Barta's bound for the Heisenberg model on a pentagonal trapezohedron

For 12 spins 1/2, H = Σ Sᵢ·Sⱼ over 20 bonds: the path 1–2–…–10, 1–10, 1–11, 2–12, 3–11, 4–12, 5–11, 6–12, 7–11, 8–12, 9–11, 10–12. Bound the lowest energy E with total Sᶻ = 0, and the step from E to the lowest energy with Sᶻ = 1.

Bounds are rounded outwards (lower ones down, upper ones up) unless marked “about”. Errors and the step's range come from the printed bounds.

Rotating the sublattice {1,3,5,7,9,12} by π about z (Marshall) makes every exchange element −1/2, so E ≥ min Hψ/ψ for any ψ > 0 on the 924 configurations with 6 spins down. By Lieb–Mattis the ground state has spin (6 − 6)/2 = 0, so E is its energy. If a counts antiparallel bonds, ψ = 1 has Hψ/ψ = 5 − a. As a is at most 20 and averages 20×2×6×6/(12×11) = 120/11, −15 ≤ E ≤ −5.909.

Take ψ = tᵃ with t = 1.28. Exchanging an antiparallel bond's spins adds −½t^(the change in a) to the diagonal energy. The worst configuration at each a:
a | configurations | down spins of the worst | Hψ/ψ
20 | 2 | {2,4,6,8,10,11} | −5 − ½(10t⁻⁴ + 10t⁻⁶) ≥ −8.000
16 | 20 | {1,2,4,6,8,11} | −3 − ½(t⁴ + 4t⁻² + 11t⁻⁴) ≥ −7.612
14 | 100 | {1,2,4,5,7,9} | −2 − ½(2t² + 4 + 6t⁻² + 2t⁻⁴) ≥ −7.842
12 | 310 | {1,2,4,5,7,8} | −1 − ½(2t² + 10) ≥ −7.639
10 | 342 | {1,3,4,7,8,11} | −½(t⁴ + 6t² + 3) ≥ −7.758
8 | 140 | {1,2,3,5,7,11} | 1 − ½(2t⁶ + t⁴ + 2t² + 3) ≥ −7.879
6 | 10 | {1…5,11} | 2 − ½(6t⁴) ≥ −6.054
So E ≥ −8.000. Raising t worsens the row a = 8, and lowering it a = 20. Numerically, those values of a hold 1.1% and 23% of the true state's weight.

For comparison, H is the sum of the stars of 3 and 5 bonds around {1,3,5,7,9,12}, with the minima −(3 + 2)/4 and −(5 + 2)/4, so E ≥ −5×1.25 − 1.75 = −8.

The eigenvector certifies −7.45222 ≤ E ≤ −7.45221. Barta's and Rayleigh's bounds, each optimized, with parameters counted after symmetry and errors relative to that upper end:
  tᵃ (1 parameter): −7.965 (6.9%) and −7.289 (2.2%)
  a factor per bond (2 parameters): −7.955 (6.7%) and −7.356 (1.3%)
  + pairs at distance 2 (5 parameters): −7.819 (4.9%) and −7.399 (0.71%)
  + all pairs (6 parameters): −7.726 (3.7%) and −7.404 (0.65%)
Rayleigh's best t is about 1.350, and at its unrounded value Barta's bound is about −10.0.

With 5 spins down, such functions give [−7.181, −6.836]. So by them alone the singlet–triplet gap lies between −7.181 + 7.404 = 0.223 and −6.836 + 7.726 = 0.89. That sector's eigenvector certifies [−6.85600, −6.85599], and the two eigenvectors narrow the difference to [0.59621, 0.59623].